Weighted cluster bounds for the infinite-U Hubbard model on a chain with four-rings and five sites per cell at n = 1/2

Spin-½ electrons move on an infinite one-dimensional lattice with sites A, B, C, D and E in each cell, and the operators c are projected so that no site is doubly occupied. Each cell's bonds, with the far end's cell offset in brackets, are of three types:
  α: A–B, A–D, A–E
  β: B–C, C–D, C–E
  γ: A–A(1)
Coordination numbers are 5 for A, 2 for B, D and E, and 3 for C.

  H = −Σ_bonds t T_ij,

with T_ij = Σ_σ (c†_iσ c_jσ + h.c.) and n_i = n_i↑ + n_i↓. Here t = 1. There are n = 1/2 electrons per site, or 5/2 per cell, and e is the ground-state energy per site. How well do clusters of 2 to 10 sites bound e from below?

Bounds are rounded outwards (lower ones down, upper ones up), and a tiny safety margin can shift even round values. Unless stated otherwise, gaps and percentages come from the printed numbers.

Single bonds. First write H as a sum of two-site operators h.
  α, 3 per cell (1 = A, 2 = B): h = −T_12. With N = 0 to 2 electrons the lowest levels are 0, −1 and 0.
  β, 3 per cell (1 = B, 2 = C): the same h as α.
  γ, 1 per cell (1 = A, 2 = A): the same h as α.
The minima add, so e ≥ [3 × (−1) + 3 × (−1) − 1]/5 = −1.4000.

Upper bounds come from trial states. Uncorrelated sites, filled at random, have energy 0. A Fermi sea with one fixed spin direction on each site (a net spin of 0.25 per site) gives e ≤ −0.5728. Matrix-product states of bond dimension 16 and 40 give e ≤ −0.7268 and −0.7276. A gap is the distance from a lower bound to −0.7276, relative to the energy 0.7276 gained over the uncorrelated sites.

Anderson's clusters. Averaging a ground state over the lattice's symmetries keeps its energy and gives equivalent terms equal means. The equivalent sites are B ~ D ~ E. So if a cluster operator h has the same total coefficient, for each type of term, as one cell of H − μ Σ n_i, then 5e − 2.5μ = ⟨h⟩, which is at least the lowest level λ of h over all sectors of particle number and Sᶻ. Each bound has its own best μ, and a cluster's means refer to a mixture of the lowest states of h with the right density. Several clusters (I, II, …) may share h, and then their λ add. In equal sharing, each of them counts once for every symmetric copy that it has per cell. The table gives the lower bound on e when each total is shared equally, and when the shares are optimized. Sites are named by position, so B1 is site B of cell 1.
row | sites | shape | bonds | largest sector | equal weights | optimized | gap | seconds
(a) | A0 B0 C0; A0 B0 A1 | path; path | 1α 1β; 1α 1γ | 6 | −1.0797 | −1.0001 | 37% | <0.1
(b) | A0 B0 C0 A1 | path | 1α 1β 1γ | 12 | −1.0001 | −1.0001 | 37% | <0.1
(c) | A0 B0 C0 D0 A1 | 4-ring, one dangling site | 2α 2β 1γ | 30 | −0.9008 | −0.9006 | 24% | <0.1
(d) | A0 B0 C0 D0 E0 A1 | three 4-rings, one dangling site | 3α 3β 1γ | 90 | −0.7946 | −0.7723 | 6.1% | 0.1
(e) | A0 B0 C0 D0 E0 A1 B1 | three 4-rings, two dangling sites | 4α 3β 1γ | 210 | −0.8113 | −0.7723 | 6.1% | 0.2
(f) | A0 A1 B1 C1 D1 E1 A2 | three 4-rings, two dangling sites | 3α 3β 2γ | 210 | −0.7737 | −0.7494 | 3.0% | 0.2
(g) | A0 B0 C0 D0 E0 A1 B1 C1 | three 4-rings, three dangling sites | 4α 4β 1γ | 560 | −0.8269 | −0.7723 | 6.1% | 0.4
(h) | A0 B0 A1 B1 C1 D1 E1 A2 | three 4-rings, three dangling sites | 4α 3β 2γ | 560 | −0.8241 | −0.7489 | 2.9% | 0.4
(i) | A0 B0 C0 D0 E0 A1 B1 C1 D1 | four 4-rings | 5α 5β 1γ | 1680 | −0.8131 | −0.7712 | 6.0% | 1
(j) | A0 B0 C0 A1 B1 C1 D1 E1 A2 | three 4-rings, four dangling sites | 4α 4β 2γ | 1680 | −0.8108 | −0.7489 | 2.9% | 2
(k) | A0 B0 C0 D0 E0 A1 B1 C1 D1 E1 | six 4-rings | 6α 6β 1γ | 4200 | −0.7561 | −0.7561 | 3.9% | 1
With equal weights (e), (g), (h), (i) and (j) each lose to some smaller cluster. Optimized, (f) with 7 sites beats every equal-weight row. At equal size, optimized (j) beats (i) despite having fewer bonds.

Number the sites as listed, from 1. Row (a) has bonds α 12, β 23 in I and α 12, γ 13 in II. Its optimized weights, at μ = 0, round to
  h on I = −2.25 T_12 − 3 T_23.
  h on II = −0.75 T_12 − T_13.
With 0, 1, 2, … electrons the lowest levels are about 0.00, −3.750, −3.750, 0.00 on I; 0.00, −1.250, −1.250, 0.00 on II. The proved minima give e ≥ [−3.7501 − 1.2501]/5 ≥ −1.0001.

Row (c) has bonds α 12 14, β 23 34, γ 15. Its optimized weights, at μ = 0.13, round to
  h = −3(T_12 + T_14)/2 − 3(T_23 + T_34)/2 − T_15 − 0.13 n_1 − 0.39(n_2 + n_4)/2 − 0.13 n_3.
The levels are about 0.00, −3.24, −4.826, −4.829, −3.58, −0.65. The proved minimum gives e ≥ [−4.8289 + 0.13 × 2.5]/5 ≥ −0.9008. A separate certificate, not shown, has less rounded coefficients, and its own minimum over all particle numbers gives −0.9006.

Row (d) has bonds α 12 14 15, β 23 34 35, γ 16. Its optimized weights, at μ = 0.41, round to
  h = −3(T_12 + T_14 + T_15)/3 − 3(T_23 + T_34 + T_35)/3 − T_16 − 0.67 n_1 + 0.26 n_6 − 1.23(n_2 + n_4 + n_5)/3 − 0.41 n_3.
The levels are about 0.00, −3.02, −4.885, −4.887, −4.885, −4.16, −2.05. The proved minimum gives e ≥ [−4.8871 + 0.41 × 2.5]/5 ≥ −0.7725. A separate certificate with less rounded coefficients gives −0.7723.

Row (h) has bonds α 12 34 36 37, β 45 56 57, γ 13 38. In its certificate, at μ = 0.45, h is the sum over rows of the coefficient times the average of the operators.
operators | equal share | mean at equal shares (uncertified) | optimized coefficient, rounded
T_ij on α bonds, total −3:
  T_12 | 1/4 | 0.95 | −0.04
  T_34, T_36, T_37 | 3/4 | 0.53 | −2.96
T_ij on γ bonds, total −1:
  T_13 | 1/2 | 0.24 | −0.51
  T_38 | 1/2 | 0.48 | −0.49
n_i on A, total −0.45:
  n_1 | 1/3 | 0.43 | 0.01
  n_3 | 1/3 | 0.45 | −0.48
  n_8 | 1/3 | 0.87 | 0.02
n_i on B, D and E, total −1.35:
  n_2 | 1/4 | 0.57 | 0.01
  n_4, n_6, n_7 | 3/4 | 0.44 | −1.36
The terms that leave no choice add −3(T_45 + T_56 + T_57)/3 − 0.45 n_5.
The levels are about 0.00, −2.94, −4.74, −4.867, −4.870, −4.871, −4.81, −4.29, −2.25. The proved minimum gives e ≥ [−4.8708 + 0.45 × 2.5]/5 ≥ −0.7492. A separate certificate with less rounded coefficients gives −0.7489. Equal weights let ⟨n_8⟩ exceed ⟨n_1⟩ by 0.44, and the optimum brings both to about 0.51.

Reweighting (h) gains 0.0752, or 78% of its gap at equal weights. By the unrounded bounds of separate runs, reweighting only T_ij gives 53% of that gain and only n_i gives 29%.

The gap 0.0213 of (h) splits among the terms of H by the difference of their uncertified means:
term | coefficient per site | mean in the bound | in the best trial state | part of the gap
T_ij on α bonds | −0.6 | 0.5099 | 0.5362 | −0.016
T_ij on β bonds | −0.6 | 0.5943 | 0.5808 | 0.008
T_ij on γ bonds | −0.2 | 0.4316 | 0.2872 | 0.029

Result: −0.7489 ≤ e ≤ −0.7276, a gap of 2.9%. The lower bound comes from the separate certificate for row (h). The best mean-field energy found, −0.5728, is too high by 0.1548 to 0.1761.